The third heavy-hole miniband of a Ge/SiGe superlattice with four layers in 14.3 nm

At zero in-plane momentum, a heavy hole's envelope u(z) has H = −(d/dz) p (d/dz) + V, with p = (38.1/m) meV nm² for a relative mass m. These model layers repeat without end:

layer | material | d (nm) | V (meV) | m
1 | Si0.3Ge0.7 | 0.8 | 210 | 0.22
2 | Ge | 6 | 0 | 0.2
3 | Si0.3Ge0.7 | 1.5 | 210 | 0.22
4 | Ge | 6 | 0 | 0.2

Enclose miniband 3 for all Bloch vectors, in meV.

All bounds are rounded outwards (lower ones down, upper ones up). Widths, gaps and percentages come from the printed bounds.

A free (Neumann) cut lets u jump, so it can only lower the levels. A hard (Dirichlet) one forces u = 0, and can only raise them. Neither leaves any dependence on the Bloch vector. Cutting all four interfaces leaves boxes with levels V + p(jπ/d)², from j = 0 if free and j = 1 if hard. Here p ≈ 173.2, 190.5, 173.2, 190.5 and pπ²/d² ≈ 2671, 52.2, 760, 52.2. Rounded outwards, the free levels start 0, 0, 52, 52 and the hard ones 53, 53, 209, 209.

Cutting through the middles of layers 1 and 3 leaves two wells.

between layers | lowest free levels ≥ | lowest hard levels ≤
1 and 3 | 20.1, 87.1, 209.2 | 37.4, 149.6, 336.4
3 and 1 | 20.1, 87.1, 209.2 | 37.4, 149.6, 336.4

Sorted, these put miniband 3 in [87.1, 149.6] and miniband 4 above 87.1, which doesn't separate them.

Each level is certified by a count. A layer's solution with end values u and w gives ⟨H − E⟩ = a(u² + w²) − 2buw, where q = √(|E − V|/p), a = pq cot qd and b = pq/sin qd (hyperbolic if E < V). Adding these forms gives an exact Schur complement, a cyclic matrix in which neighbouring interfaces couple by −b (the last by +b if u is antiperiodic). So the levels below E number Σ ⌊qd/π⌋, over layers with E > V, plus that matrix's negative pivots (Wittrick–Williams).

By Floquet theory the bottom of miniband 3 is the third periodic level. At E = 87.1, with p and q unrounded in the later columns:

layer | E − V | q | qd | a | b
1 | −122.9 | 0.8424 | 0.674 | 248.299 | 200.919
2 | 87.1 | 0.6762 | 4.057 | 99.008 | −162.466
3 | −122.9 | 0.8424 | 1.264 | 171.221 | 89.625
4 | 87.1 | 0.6762 | 4.057 | 99.008 | −162.466

From the interface before layer 1, the diagonal is 347.307, 347.307, 270.229, 270.229 and the corner entry 162.466. These rounded entries have pivots 347, 231, 156, 0.59, of the same signs as the exact ones, so the count is 2 + 0 = 2 and the bottom is above 87.1.

The top of miniband 3 is the third antiperiodic level. At E = 106.3:

layer | E − V | q | qd | a | b
1 | −103.7 | 0.7738 | 0.619 | 243.45 | 203.24
2 | 106.3 | 0.7470 | 4.482 | 33.38 | −146.17
3 | −103.7 | 0.7738 | 1.161 | 163.17 | 93.10
4 | 106.3 | 0.7470 | 4.482 | 33.38 | −146.17

From the interface before layer 1, the diagonal is 276.83, 276.83, 196.55, 196.55 and the corner entry −146.17. These rounded entries have pivots 277, 128, 29.1, −1.4, of the same signs as the exact ones, so the count is 2 + 1 = 3 and the top is below 106.3.

Bisecting on the same count gives the levels for each choice of cut:

cut at | bottom ≥ | top ≤ | excess over the last row's width | time
every interface | 52 | 209 | 721% | –
every barrier | 87.1 | 149.6 | 227% | 0.3 s
middle of layer 1 only | 87.1 | 120.4 | 74% | 68 ms on average
middle of layer 2 only | 37.6 | 113.1 | 295% | –
middle of layer 3 only | 87.14 | 106.26 | none to these digits | –
middle of layer 4 only | 37.6 | 113.1 | 295% | –
no cut | 87.14 | 106.26 | – | 55 ms

With no cut, the bottom is also at most 87.15 and the top at least 106.25, so the width lies in [19.10, 19.12]. Miniband 2 ends in [37.39, 37.40], so the gap below lies in [49.74, 49.76]. Miniband 4 starts in [120.36, 120.37], so the gap above lies in [14.10, 14.12].